Three-spin clusters in a Heisenberg magnet on a graph of six sites and six bonds

Site i has spin sᵢ and spin vector Sᵢ (ħ = 1). Enclose the lowest eigenvalue E₀ of
  (a) H = 3S₁·S₂ + 3S₂·S₃ + 2S₂·S₄ + 2S₄·S₅ + 2S₄·S₆ + 2S₅·S₆, with all spins 1/2
  (b) H = 3S₁·S₂ + 3S₂·S₃ + 3S₂·S₄ + 3S₄·S₅ + 3S₄·S₆ + 2S₅·S₆, with all spins 1/2
  (c) H = 2S₁·S₂ + 2S₂·S₃ + 2S₂·S₄ + 2S₄·S₅ + 2S₄·S₆ + 3S₅·S₆, with all spins 1/2

Bounds are rounded outwards (lower ones down, upper ones up). Percentages come from the rounded numbers as printed.

(a) Giving each term its own lowest eigenvalue, E₀ ≥ −21/2. On the doublets of three spins ½, the swaps 2Sᵢ·Sⱼ + ½ act as reflections in mirrors 60° apart. So a cluster with couplings u, v, w has the levels −(u + v + w)/4 ± R/2, with R² = u² + v² + w² − uv − uw − vw, and a quartet at (u + v + w)/4. Split H into these parts:
  2S₁·S₂ + 2S₂·S₃ has R² = 4 + 4 − 4 = 4, minimum −2
  S₁·S₂ + S₂·S₄ has R² = 1 + 1 − 1 = 1, minimum −1
  S₂·S₃ + S₂·S₄ has R² = 1, minimum −1
  2S₄·S₅ + 2S₄·S₆ + 2S₅·S₆ has R² = 4 + 4 + 4 − 4 − 4 − 4 = 0, minimum −3/2
The shared terms add up: 2 + 1 = 3 for S₁·S₂, S₂·S₃; 1 + 1 = 2 for S₂·S₄. So E₀ ≥ −11/2 = −5.5.

For an upper bound, take the state with
  S₁ + S₃ + S₄ (spin 3/2) and S₂ coupled to spin 1 up, with scalar product −5/4 and ⟨S₁ᶻ⟩ = ⟨S₃ᶻ⟩ = ⟨S₄ᶻ⟩ = 5/12, ⟨S₂ᶻ⟩ = −1/4
  the singlet S₅·S₆ = −3/4
In a group of sites at its largest spin p, Sᵢ acts as sᵢ/p times the group's spin, and an inner bond gives sᵢsⱼ. The moments follow from a rule: if spins p and q are coupled to total spin S with Sᶻ = S, the first has the mean z component [S(S+1) + p(p+1) − q(q+1)]/(2S + 2). A bond between separate factors of the state gives ⟨Sᵢᶻ⟩⟨Sⱼᶻ⟩. This gives ⟨H⟩ = 3·(−5/12) + 3·(−5/12) + 2·(−5/12) + 2·(−3/4) = −29/6 ≤ −4.8333.

Hence −5.5 ≤ E₀ ≤ −4.8333, a gap of 14% of the trial energy's depth below the spectrum's mean (at 0). Numerically (uncertified) E₀ ≈ −4.8860, so the lower bound has 92% of the slack.

(b) Term by term, E₀ ≥ −51/4. Split H into these parts:
  (3/2)S₁·S₂ + (3/2)S₂·S₃ has R² = 9/4 + 9/4 − 9/4 = 9/4, minimum −3/2
  (3/2)S₁·S₂ + (3/2)S₂·S₄ has R² = 9/4, minimum −3/2
  (3/2)S₂·S₃ + (3/2)S₂·S₄ has R² = 9/4, minimum −3/2
  3S₄·S₅ + 3S₄·S₆ + 2S₅·S₆ has R² = 9 + 9 + 4 − 9 − 6 − 6 = 1, minimum −5/2
Here 3/2 + 3/2 = 3 for S₁·S₂, S₂·S₃, S₂·S₄. So E₀ ≥ −7.

For an upper bound, take 2a − 2b − c, where a = (1,2)(3,5)(4,6), b = (1,6)(2,3)(4,5), c = (1,5)(2,4)(3,6) are products of singlets (↑↓ − ↓↑)/√2. Between two of them, Sᵢ·Sⱼ is −3/4 or 3/4 times the overlap if their bonds link i to j in an odd or even number of steps, and otherwise 0. So
  ⟨a|H|a⟩ = (3/4)(−3 − 3) = −9/2
  ⟨a|b⟩ = −1/4, ⟨a|H|b⟩ = (−3/16)(−3 − 3 − 3 − 3 − 3 + 2) = 39/16
  ⟨a|c⟩ = −1/4, ⟨a|H|c⟩ = (−3/16)(−3 − 3 − 3 − 3 − 3 + 2) = 39/16
  ⟨b|H|b⟩ = (3/4)(−3 − 3) = −9/2
  ⟨b|c⟩ = 1/4, ⟨b|H|c⟩ = (3/16)(−3 − 3 − 3 − 3 − 3 + 2) = −39/16
  ⟨c|H|c⟩ = (3/4)(−3) = −9/4
and ⟨H⟩ = [4·(−9/2) − 8·(39/16) − 4·(39/16) + 4·(−9/2) + 4·(−39/16) − 9/4]/[4 − 8·(−1/4) − 4·(−1/4) + 4 + 4·(1/4) + 1] = −309/52 ≤ −5.9423.

Hence −7 ≤ E₀ ≤ −5.9423, a gap of 18% of the trial energy's depth below the spectrum's mean (at 0). Numerically E₀ ≈ −5.9926, so the lower bound has 95% of the slack.

(c) Term by term, E₀ ≥ −39/4. Split H into these parts:
  S₅·S₆ ≥ −3/4
  S₁·S₂ + S₂·S₃ has R² = 1, minimum −1
  S₁·S₂ + S₂·S₄ has R² = 1, minimum −1
  S₂·S₃ + S₂·S₄ has R² = 1, minimum −1
  2S₄·S₅ + 2S₄·S₆ + 2S₅·S₆ has R² = 4 + 4 + 4 − 4 − 4 − 4 = 0, minimum −3/2
Here 1 + 2 = 3 for S₅·S₆; 1 + 1 = 2 for S₁·S₂, S₂·S₃, S₂·S₄. So E₀ ≥ −21/4 = −5.25.

For an upper bound, take the state with
  S₂ and S₁ + S₃ + S₄ (spin 3/2) coupled to spin 1 up, with scalar product −5/4 and ⟨S₁ᶻ⟩ = ⟨S₃ᶻ⟩ = ⟨S₄ᶻ⟩ = 5/12, ⟨S₂ᶻ⟩ = −1/4
  the singlet S₅·S₆ = −3/4
This gives ⟨H⟩ = 2·(−5/12) + 2·(−5/12) + 2·(−5/12) + 3·(−3/4) = −19/4 = −4.75.

Hence −5.25 ≤ E₀ ≤ −4.75, a gap of 11% of the trial energy's depth below the spectrum's mean (at 0). Numerically E₀ ≈ −4.7500, so the lower bound has all of the slack.